Two fermions and an impurity in a one-dimensional trap

Two identical fermions A of mass 4 and an atom B of mass 3 move on a continuous line, each in a harmonic trap with ħ = ω = 1. Pairs repel by gδ(x − x′), with g(AB) = 10. E is the third level of odd parity of the internal motion, without the centre of mass's ½.

Bounds are rounded outwards (lower ones down, upper ones up). Gaps come from the printed numbers.

In mass-scaled coordinates this is a plane oscillator, where a pair of reduced mass μ makes a δ line of strength γ = g√μ: 10√(12/7) = 13.093 for AB. Each ordering fills a wedge of angle φ, with cos²φ = 2 × (12/7)/4² = 3/14 (62.425°) for AAB and cos²φ = (12/7) × (12/7)/3² = 16/49 (55.150°) for ABA. Free levels are 2, 4, 4, 6, 6, 6, 8, 8, …, and hard cores on all three pairs give 3 + 180°/62.425° in AAB, so 4 ≤ E ≤ 5.884.

In the free states with (2, 1) and (0, 3) quanta along and across AA, √π V = 2 × 13.093 × [[0.1583, 0.2812], [0.2812, 0.5392]] ≈ [[4.145, 7.364], [7.364, 14.119]], with eigenvalues 0.238 and 18.026, so first order estimates 4 + 18.026/√π = 14.170, beyond even the hard-core value.

Weinstein weakens each line by letting it act on only n Hermite modes. With G their free resolvent, each negative eigenvalue of 1/γ + G(ε) is a level lifted above ε. Take ε = 4.93 and the mode x exp(−x²/2), which leaves 3.43 for the motion across. On one line G = Γ(−1.465)/2Γ(−0.965) = −0.04194. Between lines whose directions differ by θ, √π G = Σⱼ C(2j, j) 4⁻ʲ cos²ʲ⁻¹θ (cos²θ − 2j sin²θ)/(2j + 2 − ε):
AB and the other AB, θ = 180° − 55.150°: −√(16/49) × [−1/2.93 + (25/49)/0.93 − (696/2401)/1.07 − (2080/16807)/3.07 − 0.0482/5.07 + …], so the whole series gives G = 0.03771.
On the normalized difference of the AB modes, 1/γ + G = 0.07638 − 0.04194 − 0.03771 ≈ −0.0033. Of three free levels under 4.93, two can stay, so E ≥ 4.93. At 4.98, 0.015 lifts zero of three, too few.

Rayleigh–Ritz with polynomials in each wedge's polar coordinates gives upper bounds. Gaps are relative to the shift from 4, about 1.76.
n | trial functions | lower | upper | gap | time
1 | hard cores | 4.93 | 5.89 | 55% | 60 ms
2 | hard cores | 5.46 | 5.89 | 24% | 70 ms
4 | 40 | 5.754 | 5.765 | 0.63% | 80 ms
8 | 84 | 5.75834 | 5.75868 | 0.019% | 80 ms
16 | 180 | 5.758637 | 5.758675 | 0.0022% | 0.16 s
32 | 288 | 5.7586693 | 5.7586743 | 0.00028% | 0.32 s
So 5.7586693 ≤ E ≤ 5.7586743.

The same methods enclose the other low levels of this symmetry.
level | free | bounds (lower at n = 8) | all cores hard
lowest | 2 | [3.784491, 3.784555] | 1 + 180°/62.425° ≈ 3.883 in AAB
second | 4 | [4.137644, 4.137665] | 1 + 180°/55.150° ≈ 4.264 in ABA
fourth | 6 | [6.122601, 6.122692] | 3 + 180°/55.150° ≈ 6.264 in ABA
fifth | 6 | [6.682174, 6.682176] | 1 + 360°/62.425° ≈ 6.767 in AAB
sixth | 6 | [7.7336, 7.7348] | 5 + 180°/62.425° ≈ 7.883 in AAB

Scaling all couplings:
g(AB) | lower at n = 16 | upper
1 | 4.733820 | 4.733832
5 | 5.578878 | 5.578925
20 | 5.831704 | 5.831732
100 | 5.874817 | 5.874837